Anisotropic chiral Rabi model: lowest level of a sector

A doublet (σz = ±1, σ₊ = σ₋† = |↑⟩⟨↓|) couples to untruncated oscillators a and b. In units of a's quantum,
H = a†a + b†b + 0.8(aσ₊ + a†σ₋) + (b†σ₊ + bσ₋).
Enclose the lowest energy E among the states that H connects to |0,0,↓⟩ (no quanta in a, none in b).

Bounds are rounded outwards (lower ones down, upper ones up). Gaps, misses and percentage errors come from the printed numbers.

aσ₊ annihilates |0,0,↓⟩, and b†σ₊ and a†σ₋ alternately generate |0,0,↓⟩, |0,1,↑⟩, |1,1,↓⟩, |1,2,↑⟩, |2,2,↓⟩, …. In this chain d(n) = ⟨n|H|n⟩ and β(n) = ⟨n−1|H|n⟩², counting sites from 0.
|j,j,↓⟩: d(2j) = j + j = 2j, β(2j) = 0.64j.
|j,j+1,↑⟩: d(2j+1) = j + (j+1) = 2j + 1, β(2j+1) = j+1.
Thus d = 0, 1, 2, 3, 4, 5, 6, 7, … and β = 0, 1, 0.64, 2, 1.28, 3, 1.92, 4, ….

For any weight q > 0, a link can lower the energy by at most qψ(n)² + (β/q)ψ(n−1)², by a completed square. So H ≥ diag R, with R(n) = d(n) − q(n) − β(n+1)/q(n+1) and q(0) = 0. The weights q(2j) = 1.25j and q(2j+1) = 1.25(j+1) give
R(2j) = 2j − 1.25j − 0.8 = 0.75j − 0.8,
R(2j+1) = 2j + 1 − 1.25(j+1) − 0.512 = 0.75j − 0.762.
So R = −0.8, −0.762, −0.05, −0.012, 0.7, … and E ≥ R(0) = −0.8.

Now keep sites 0 to 5 exact. For the tail, q(2j) = 1.6j and q(2j+1) = 1.6(j+1) give
R(2j) = 2j − 1.6j − 0.625 = 0.4j − 0.625,
R(2j+1) = 2j + 1 − 1.6(j+1) − 0.4 = 0.4j − 1.
Beyond site 5, R(n) ≥ R(7) = 0.2 ≥ x = −0.711, so there the pivots of H − x, eliminated inwards by p(n) = d(n) − x − β(n+1)/p(n+1), are at least q(n). From q(6) = 4.8, rounding down:
p(5): 5.711 − 1.92/4.8 → 5.311
p(4): 4.711 − 3/5.311 → 4.146
p(3): 3.711 − 1.28/4.146 → 3.402
p(2): 2.711 − 2/3.402 → 2.123
p(1): 1.711 − 0.64/2.123 → 1.409
p(0): 0.711 − 1/1.409 → 0.001
All are positive, so E ≥ −0.711. The state ψ = (50, −35, 13, −6, 2) has Σψ² = 3934 and Σdψ² = 1225 + 338 + 108 + 16 = 1687, and the links subtract 2(1750√1 + 455√0.64 + 78√2 + 12√1.28) ≥ 4475.7, so ⟨H⟩ ≤ (1687 − 4475.7)/3934 ≤ −0.708.

The coupling lowers the level by S = d(0) − E ≈ 0.710. Each row is a separate certificate, whose pivots keep more digits than the worked ones.
last site kept | lower (pivots) | upper (chain cut there) | gap/S | time
1 | −0.75 | −0.61 | 0.20 | 3 ms
2 | −0.712 | −0.689 | 0.032 | 4 ms
3 | −0.7108 | −0.7078 | 0.0042 | 3 ms
4 | −0.71006 | −0.70973 | 4.6e-4 | 3 ms
6 | −0.7100130 | −0.7100112 | 2.5e-6 | 4 ms
7 | −0.710012720 | −0.710012634 | 1.2e-7 | 4 ms

The bound −0.8 misses by 13% of S, of which 59% is ⟨R⟩ − R(0) and 41% the dropped squares. Uncertified, ⟨a†a⟩ ≈ 0.0542, ⟨b†b⟩ ≈ 0.379 and ⟨σz⟩ ≈ −0.350.

Second-order perturbation theory about site 0 gives 0 − 1/1 ≈ −1.000, which is too low by 41% of S. Fourth order adds (1/1²)(1/1 − 0.64/2) ≈ 0.680, and the sum, −0.320, is too high by 55% of S.

With the couplings scaled by λ, new round weights, and the miss and S taken from each row's upper bound:
λ | bound from the least R | E | its miss/S
0.25 | −0.06250 | [−0.06009, −0.06008] | 4.0%
0.5 | −0.2500 | [−0.2191, −0.2190] | 14%
1.5 | −1.500 | [−1.349, −1.348] | 11%
2 | −2.280 | [−2.126, −2.125] | 7.3%
3 | −4.500 | [−4.189, −4.188] | 7.4%